A renormalized lower bound for the spin-1 XY chain with single-ion anisotropy and biquadratic exchange

Each site n ∈ ℤ has a spin Sₙ of length 1 (ħ = 1), and

H = Σₙ [−SˣₙSˣₙ₊₁ − 0.75 SʸₙSʸₙ₊₁ + 2 (Sᶻₙ)² + 0.2 (Sₙ·Sₙ₊₁)²].

Bound the ground-state energy per site, e, by consistent marginals that a matrix-product tensor compresses.

Bounds are rounded outwards (lower ones down, upper ones up). Gaps come from the printed numbers.

Take the matrix-product state with A(+) = [[−3, 2], [−2, 0]], A(0) = [[7, 0], [0, 2]] and A(−) = [[−3, −2], [2, 0]]. On the entries 11, 12, 22 of a symmetric M, its transfer map M → ΣAMAᵀ is [[67, 0, 8], [0, 6, 0], [8, 0, 4]], with leading eigenvalue 68. Contracting with the fixed point [[0.889, 0], [0, 0.111]] (shown rounded) on both sides gives ⟨SˣₙSˣₙ₊₁⟩ = 0.75124, ⟨SʸₙSʸₙ₊₁⟩ = 0.17908, ⟨(Sᶻₙ)²⟩ = 0.28959 and ⟨(Sₙ·Sₙ₊₁)²⟩ = 1.11270, so e ≤ −0.0838. Bond dimension χ = 48 gives e ≤ −0.1199. The best product state found has −0.0083, which puts the correlation energy at about 0.1116. Gaps to −0.1199, in brackets below, are fractions of that.

Minimizing the energy over density matrices of a window whose left and right marginals agree gives e ≥ −0.387 on 2 sites (239%), −0.216 on 3 (86%), −0.167 on 4 (42%) and −0.147 on 5 (24%), the last in 2 s.

Beyond four sites, keep only ω = (1⊗W⊗1)ρ(1⊗W⊗1)ᵀ, of side 9χ², where W sends the inner spins to the product of their matrices: ++ → [[5, −6], [6, −4]], +0 → [[−21, 4], [−14, 0]], +− → [[13, 6], [6, 4]], 0+ → [[−21, 14], [−4, 0]], 00 → [[49, 0], [0, 4]], 0− → [[−21, −14], [4, 0]], −+ → [[13, −6], [−6, 4]], −0 → [[−21, −4], [14, 0]], −− → [[5, 6], [−6, −4]], and so on. If R and L multiply in one more spin's matrix on the right and on the left, the next length's ω′ ⪰ 0 has tr_right ω′ = (1⊗R)ω(1⊗R)ᵀ and tr_left ω′ = (L⊗1)ω(L⊗1)ᵀ. The state is also averaged over the rotation by π about z and the rotation by π about x, which the four-site ρ must respect. The true state meets all these conditions whatever the tensor, so each entry below is a lower bound on e. A column ends when it stalls, closes the gap or grows costly.

sites | side of ρ | the tensor above | a χ = 3 tensor with energy −0.1174
6 | 729 | −0.143 (21%), 0.2 s | −0.138 (16%), 1 s
8 | 6561 | −0.142 (20%), 0.2 s | −0.1287 (7.9%), 3 s
12 | 3¹² | −0.141 (19%), 0.6 s | −0.1236 (3.3%), 7 s
16 | 3¹⁶ | not run | −0.1221 (2.0%), 12 s
24 | 3²⁴ | not run | −0.1214 (1.3%), 26 s

Compression leaves a gap of 0.0015 at best in this table, 18 times smaller than the 0.0271 of five full sites. A random χ = 2 tensor gives −0.145 (22%) on 12 sites. Altogether −0.1214 ≤ e ≤ −0.1199. The lower bound comes from the table's entry for 24 sites and χ = 3, and the upper from the state with χ = 48, by separate certificates that are not printed.

uncertified mean | optimum on 24 sites, χ = 3 | a trial state of large χ
SˣₙSˣₙ₊₁ | 0.5713 | 0.5623
SʸₙSʸₙ₊₁ | 0.2782 | 0.2812
(Sᶻₙ)² | 0.2116 | 0.2085
(Sₙ·Sₙ₊₁)² | 1.1769 | 1.1811